Two-electron density-matrix bounds for fluorodiazomethane (FCHNN) with N1–N2 at 2.3 Å, (8e, 8o)

The model geometry is planar Cs, with these bond lengths in Å: N1–N2 1.15; C–N2 1.28; C–F 1.33; C–H 1.08. Angles: N1–N2–C 180°, F–C–N2 119°, H–C–N2 121°. From there N1–N2 is set to 2.3 Å, the pieces moving rigidly. H is the Coulomb Hamiltonian of 8 electrons in the 8 natural orbitals of a ¹A′ CASSCF/cc-pVDZ solution, with 11 inner orbitals (9 a′, 2 a″) kept full. This finite model is defined by its integrals in double precision, and its lower bounds say nothing about the continuum.

Orbitals (Cs labels; main atomic weights; outer means beyond the valence shells):
1 (a′): mainly s; N2 2s 75%, C 2p 17%
2 (a′): σ(C–N2); N2 2p 68%, C 2p 15%
3 (a″): π(C–N2); N2 2p 57%, C 2p 41%
4 (a′): in-plane π(N1–N2); N1 2p 49%, N2 2p 48%
5 (a′): in-plane π*(N1–N2); N1 2p 51%, N2 2p 46%
6 (a″): π*(C–N2); C 2p 52%, N2 2p 42%
7 (a′): σ*(C–N2); N2 2p 29%, C 2s 25%, C 2p 23%
8 (a′): partly outer

The determinant Φ with occupations |22220000⟩ lies at −246.3366 hartree. E is H's lowest singlet eigenvalue, in millihartree (mEh) from there, and −E will be called the correlation energy. How closely does each positivity condition bound E, and what does it forbid?

Energy bounds are rounded outwards (lower ones down, upper ones up). The gaps and percentages that follow come from the printed numbers, and are rounded down where marked ≥.

⟨H⟩ is linear in the one- and two-electron density matrices (the moments), so its minimum under conditions that every state obeys is a lower bound, here certified in interval arithmetic. The minimizing moments are called the optimum. With annihilators a, occupations n = a†a and their total N, ⟨B†B⟩ ≥ 0 for any linear combination B of monomials aa (D), a†a† (Q) or a†a (G). For aaa (T1) or a†aa (T2), the three-electron terms cancel in ⟨B†B + BB†⟩ ≥ 0. The moments are spin-invariant, and obey the sum rules ⟨X(N − 8)⟩ = ⟨XS_z⟩ = 0 for X = 1 or a†a. So the 8 electrons form 10 singlet and 18 triplet pairs, as do the 8 holes. The 616 distinct moments fill blocks of these sizes.
operators | A′ | A″
D, Q, spin 0 | 24 | 12
D, Q, spin 1 | 16 | 12
G, spin 0 | 40 | 24
G, spin 1 | 40 | 24
T1, spin 1/2 | 94 | 74
T1, spin 3/2 | 26 | 30
T2, spin 1/2 | 288 | 224
T2, spin 3/2 | 120 | 104

H couples Φ by V = 235 mEh to a function with occupations |22202000⟩ that lies Δ = 81 above it, so those two alone reach about Δ/2 − √(V² + Δ²/4) = −198. Full CI (924 ¹A′ functions) gives a state Ψ with the leading weights |22220000⟩ 0.557, |22202000⟩ 0.379, |22020200⟩ 0.016, |22002200⟩ 0.011, |22111100⟩ 0.0081, |21120110⟩ 0.0053 and occupations 1.985, 1.976, 1.921, 1.188, 0.812, 0.081, 0.023, 0.014. With such a weight, Φ may lie well above the Hartree–Fock determinant, which would make relative gaps look smaller. Ψ proves E ≤ −293.404 and is numerically exact, so a lower bound's gap to that is its own slack. Among cheaper upper bounds, CISD (87 functions) gives −253, CISDT (299 functions) gives −253 and CISDTQ (625 functions) gives −291.99.

In the ladder, Pauli caps each spin orbital at one electron. An eigenvalue is the least value of a condition's mean square over B with coefficients of norm 1, and the last column has those below −10⁻⁵ of the next two conditions, at each optimum.
conditions | E ≥ | gap | gap over −E | seconds | eigenvalues
D | −4543 | 4249.596 | 1448% | 0.4 | Q −2.9, G −11
D+Pauli | −3300 | 3006.596 | 1025% | 0.4 | Q −1.0, G −5.3
DQ | −1042 | 748.596 | 255% | 0.4 | G −1.9, T1 −0.37
DG | −331.2 | 37.796 | 13% | 0.5 | Q −0.14, T1 −0.14
DQG | −310.90 | 17.496 | 6.0% | 0.6 | T1 −0.017, T2 −0.029
DQG+T1 | −298.85 | 5.446 | 1.9% | 1.5 | T2 −0.0045
DQG+T2 | −294.122 | 0.718 | 0.24% | 11 | T1 −0.00004
DQG+T1+T2 | −294.117 | 0.713 | 0.24% | 12 | –

D alone lets orbital 2 [σ(C–N2)] hold 3.78 electrons, and Pauli closes 29% of the D gap.

The D+Pauli optimum violates Q, for example on orbitals 1 [mainly s] and 2 [σ(C–N2)]. For B = a†₁↑a†₂↓, B†B = (1−n₁↑)(1−n₂↓) = 1 − n₁↑ − n₂↓ + n₁↑n₂↓ has the mean 0.002 in Ψ, but −0.618 in that optimum. In all, Q closes 75% of the D+Pauli gap. Imposing this inequality alone gives E ≥ −3195, or 4.7% of the gain from Q. All of Q on these 2 orbitals gives E ≥ −2756, or 24% of that gain.

The DQ optimum violates G, for example on orbitals 3 [π(C–N2)], 4 [in-plane π(N1–N2)], 5 [in-plane π*(N1–N2)] and 6 [π*(C–N2)]. Take B₁ = a†₅↑a₄↑, B₂ = a†₄↓a₅↓ and B₃ = a†₃↑a₆↑.
rounded mean of | Ψ | DQ
B₁†B₁ = n₄↑(1−n₅↑) = n₄↑ − n₄↑n₅↑ | 0.590 | 0.574
B₂†B₂ = (1−n₄↓)n₅↓ = n₅↓ − n₄↓n₅↓ | 0.402 | 0.406
B₃†B₃ = (1−n₃↑)n₆↑ = n₆↑ − n₃↑n₆↑ | 0.035 | 0.157
B₁†B₂ = a†₄↑a₅↑a†₄↓a₅↓ = a†₄↑a†₄↓a₅↓a₅↑ | −0.485 | −0.452
B₁†B₃ = a†₄↑a₅↑a†₃↑a₆↑ = −a†₃↑a†₄↑a₆↑a₅↑ | −0.019 | 0.244
B₂†B₃ = a†₅↓a₄↓a†₃↑a₆↑ = −a†₃↑a†₅↓a₆↑a₄↓ | 0.016 | 0.140
For B = B₁ + B₂ − B₃, the last column gives ⟨B†B⟩ = 0.574 + 0.406 + 0.157 − 2×0.452 − 2×0.244 − 2×0.140 = −0.535, against 0.063 in Ψ. In all, G closes 98% of the DQ gap. Imposing this 3×3 block alone gives E ≥ −1025, or 2.3% of the gain from G. All of G on these 4 orbitals gives E ≥ −939, or 14% of that gain.

The DG optimum violates Q, for example on orbitals 2 [σ(C–N2)], 4 [in-plane π(N1–N2)] and 5 [in-plane π*(N1–N2)]. Take B₁ = a†₅↑a†₅↓, B₂ = a†₄↑a†₄↓ and B₃ = a†₂↑a†₂↓.
rounded mean of | Ψ | DG
B₁†B₁ = (1−n₅↑)(1−n₅↓) = 1 − n₅↑ − n₅↓ + n₅↑n₅↓ | 0.588 | 0.571
B₂†B₂ = (1−n₄↑)(1−n₄↓) = 1 − n₄↑ − n₄↓ + n₄↑n₄↓ | 0.400 | 0.388
B₃†B₃ = (1−n₂↑)(1−n₂↓) = 1 − n₂↑ − n₂↓ + n₂↑n₂↓ | 0.005 | 0.001
B₁†B₂ = a₅↓a₅↑a†₄↑a†₄↓ = a†₄↑a†₄↓a₅↓a₅↑ | −0.485 | −0.468
B₁†B₃ = a₅↓a₅↑a†₂↑a†₂↓ = a†₂↑a†₂↓a₅↓a₅↑ | −0.001 | −0.054
B₂†B₃ = a₄↓a₄↑a†₂↑a†₂↓ = a†₂↑a†₂↓a₄↓a₄↑ | 0.001 | −0.041
For B = B₁ + B₂ + B₃, the last column gives ⟨B†B⟩ = 0.571 + 0.388 + 0.001 − 2×0.468 − 2×0.054 − 2×0.041 = −0.166, against 0.023 in Ψ. In all, Q closes 54% of the DG gap. Imposing this 3×3 block alone gives E ≥ −330.3, or 4.4% of the gain from Q. All of Q on these 3 orbitals gives E ≥ −328.7, or 12% of that gain.

The DQG optimum violates T1, for example on orbitals 3 [π(C–N2)], 4 [in-plane π(N1–N2)], 5 [in-plane π*(N1–N2)] and 6 [π*(C–N2)]. Take B₁ = a₆↑a₄↓a₄↑ and B₂ = a₅↑a₄↑a₃↓ (braces are anticommutators).
rounded mean of | Ψ | DQG
{B₁†, B₁} = n₄↑n₄↓n₆↑ + (1−n₄↑)(1−n₄↓)(1−n₆↑) = 1 − n₄↑ − n₄↓ − n₆↑ + n₄↑n₄↓ + n₄↑n₆↑ + n₄↓n₆↑ | 0.406 | 0.401
{B₂†, B₂} = n₃↓n₄↑n₅↑ + (1−n₃↓)(1−n₄↑)(1−n₅↑) | 0.007 | 0.004
{B₁†, B₂} = −[n₄↑ + (1−n₄↑)]a†₄↓a†₆↑a₅↑a₃↓ = −a†₄↓a†₆↑a₅↑a₃↓ | −0.040 | −0.066
In the last column the cross term's size exceeds the Cauchy–Schwarz limit √(0.401×0.004) = 0.040. For B = B₁ + 5B₂, ⟨B†B + BB†⟩ = 0.401 + 25×0.004 − 10×0.066 = −0.159, against 0.181 in Ψ. In all, T1 closes 69% of the DQG gap. Imposing this 2×2 block alone gives E ≥ −310.72, or 1.5% of the gain from T1. All of T1 on these 4 orbitals gives E ≥ −309.39, or 13% of that gain.

The DQG optimum violates T2, for example on orbitals 3 [π(C–N2)], 4 [in-plane π(N1–N2)], 5 [in-plane π*(N1–N2)] and 6 [π*(C–N2)]. Take B₁ = a†₃↓a₆↑a₄↑ and B₂ = a†₄↓a₅↑a₄↑.
rounded mean of | Ψ | DQG
{B₁†, B₁} = (1−n₃↓)n₄↑n₆↑ + n₃↓(1−n₄↑)(1−n₆↑) = n₃↓ − n₃↓n₄↑ − n₃↓n₆↑ + n₄↑n₆↑ | 0.402 | 0.396
{B₂†, B₂} = n₄↑(1−n₄↓)n₅↑ + (1−n₄↑)n₄↓(1−n₅↑) | 0.008 | 0.004
{B₁†, B₂} = −[n₄↑ + (1−n₄↑)]a†₄↓a†₆↑a₅↑a₃↓ = −a†₄↓a†₆↑a₅↑a₃↓ | −0.040 | −0.066
In the last column the cross term's size exceeds the Cauchy–Schwarz limit √(0.396×0.004) = 0.040. For B = B₁ + 4B₂, ⟨B†B + BB†⟩ = 0.396 + 16×0.004 − 8×0.066 = −0.068, against 0.210 in Ψ. In all, T2 closes 96% of the DQG gap. Imposing this 2×2 block alone gives E ≥ −310.62, or 1.7% of the gain from T2. All of T2 on these 4 orbitals gives E ≥ −309.18, or 10% of that gain.

T2 closes 87% of the DQG+T1 gap. Its eigenvalue −0.0045 at that optimum belongs to B = 0.45 a†₄↓a₅↓a₅↑ − 0.41 a†₅↓a₄↓a₄↑ + 0.31 n₄↓a₄↑ − 0.31 n₅↑a₄↑ − 0.30 n₅↓a₄↑ + …

The optima's moments, here and above, are uncertified. In this selection, n with no arrow counts both spins, and S is an orbital's spin.
rounded mean of | Ψ | DQG+T1+T2 | DQG+T1 | DQG | DQ
n₁ | 1.985 | 1.984 | 1.983 | 1.977 | 1.726
n₂ | 1.976 | 1.976 | 1.970 | 1.970 | 1.713
n₃ | 1.921 | 1.920 | 1.916 | 1.906 | 1.685
n₄ | 1.188 | 1.189 | 1.202 | 1.203 | 1.170
n₅ | 0.812 | 0.811 | 0.803 | 0.804 | 0.833
n₆ | 0.081 | 0.082 | 0.087 | 0.092 | 0.315
n₇ | 0.023 | 0.023 | 0.024 | 0.026 | 0.260
n₈ | 0.014 | 0.015 | 0.016 | 0.022 | 0.298
a†₅↑a†₅↓a₄↓a₄↑ | −0.485 | −0.483 | −0.480 | −0.484 | −0.452
a†₆↑a†₆↓a₃↓a₃↑ | −0.163 | −0.163 | −0.166 | −0.171 | −0.393
a†₇↑a†₇↓a₂↓a₂↑ | −0.054 | −0.055 | −0.060 | −0.060 | −0.227
S₂·S₇ | −0.007 | −0.007 | −0.007 | −0.009 | 0.005
S₃·S₆ | −0.006 | −0.005 | −0.005 | −0.003 | 0.000

So −294.117 ≤ E ≤ −293.404. CISD provably holds at least 253/310.90 ≥ 81.3% of the correlation energy by DQG, and 253/294.117 ≥ 86.0% by DQG+T1+T2.